Lower bounds from spin-reflection positivity for a 16-site piece of the square lattice in the attractive Hubbard model

The sites, with one orbital each, lie on a square grid:

 1   2   3   4   5
 6   7   8   9  10
11  12      13
    14  15  16

The 21 nearest-neighbour bonds are 1–2–3–4–5, 6–7–8–9–10, 11–12, 14–15–16, 1–6, 2–7, 3–8, 4–9, 5–10, 6–11, 7–12, 9–13, 12–14 and 13–16. The Hamiltonian is H = −t Σ hᵢⱼ + Σ εᵢnᵢ + U Σ nᵢ↑nᵢ↓, where hᵢⱼ = Σσ (c†ᵢσ cⱼσ + h.c.) hops along a bond. Here t = 1 and U = −3, so energies are in units of t. The site energy εᵢ is 3 on site 16, and 0 elsewhere.

E(N) is the lowest energy of this finite lattice model with N electrons. We certify E(4) and its even neighbours.

Bounds are rounded outwards (lower ones down, upper ones up), unless marked ≈. Differences and percentages come from the printed numbers, and errors marked < are rounded up.

Every multiplet of 4 electrons has a state with two of each spin. Its amplitudes form a 120×120 matrix W, indexed by the up and down occupations a and b. H acts as L(W) = TW + WT + D∘W, where T is the one-body operator for two spinless fermions, ∘ multiplies entries and D(a, b) = −3a·b. So D is minus a Gram matrix.

Replacing a Hermitian W by |W| can't raise that term and changes no other, so some lowest state has W₀ ⪰ 0 (Lieb). If W ≻ 0 and L(W) ⪰ eW, then E(4) tr(W₀W) = tr(W₀L(W)) ≥ e tr(W₀W). This matrix form of Barta's bound needs only 120×120 factorizations for 14,400 amplitudes. The one-electron levels are −2.907, −2.329, −1.614, −1.171, −0.947, −0.809, −0.360, 0, 0.288, 0.460, 0.934, 1.137, 1.502, 2.319, 2.881 and 3.615. W = 1 has L(W) = 2T − 6, so the lowest two give e ≈ 2×(−5.236) − 6 = −16.472. The best determinant found gives −11.63365 and a converged Lanczos vector −12.19494. Errors below are measured from the latter, as shares of the correlation energy between the two, 0.56129.

The matrix exp(−βT) is a number-projected BCS state, and multiplying its entries by exp(−gD), a Gutzwiller factor, keeps it positive. With tr W² = 1 and δ = 10⁻⁷ added to the diagonal, the largest e and the Rayleigh quotient bracket E(4) (a dash is below −100):

β | g = 0 | g = 0.05 | g = 0.1 | g = 0.2 | g = 0.3
0.3 | [−13.7, −9.9] | [−13.9, −9.6] | [−14.1, −9.2] | [−14.5, −8.5] | [−14.9, −7.9]
0.5 | [−21.8, −10.9] | [−13.03, −10.8] | [−13.3, −10.5] | [−13.7, −9.9] | [−14.1, −9.1]
0.7 | [−65, −11.38] | [−17.9, −11.39] | [−12.78, −11.28] | [−13.17, −10.7] | [−13.7, −9.9]
1.5 | [–, −11.62] | [−34, −11.84] | [−18.0, −11.98] | [−12.84, −11.92] | [−12.87, −11.42]
3 | [–, −11.55] | [−44, −11.79] | [−27, −11.96] | [−18.3, −12.05] | [−16.4, −11.74]
10 | [–, −11.51] | [–, −11.74] | [–, −11.92] | [–, −12.03] | [–, −11.74]

The best lower bound here, at β = 0.7 and g = 0.1, errs by 104%, and the best upper bound, at β = 3 and g = 0.2, by 26%. The latter state's own lower bound is worse than that of W = 1. Lanczos vectors grown from W = 1 needn't be positive, so δ is tuned for their lower bounds.

steps | least eigenvalue of W | δ | E(4) ≥ | error | E(4) ≤ | error
4 | −0.03 | 0.1 | −13.44 | 222% | −11.041 | 206%
8 | −0.01 | 0.1 | −13.39 | 213% | −12.099 | 17%
12 | −0.002 | 0.03 | −13.32 | 200% | −12.1898 | 0.92%
16 | −3×10⁻⁴ | 0.003 | −12.65 | 81% | −12.19452 | 0.075%
24 | 2×10⁻⁶ | 10⁻⁴ | −12.263 | 12% | −12.19494 | <0.002%

After 72 Lanczos steps, W's eigenvalues begin 0.920, 0.185, 0.159, 0.158 and 0.121. With δ = 10⁻⁹ it proves −12.19495 ≤ E(4) ≤ −12.19494, in 0.08 s. Other sectors go the same way.

N | size of W | free electrons | E(N) ≥ | E(N) ≤ | E(N) − E(N − 2)
2 | 16 | −5.814 | −6.4331 | −6.4330 | –
4 | 120 | −10.472 | −12.1950 | −12.1949 | [−5.7620, −5.7618]
6 | 560 | −13.700 | −16.9123 | −16.9122 | [−4.7174, −4.7172]

So at N = 4 the next pair costs 1.0444 to 1.0448 more than the last, against 1.430 for free electrons.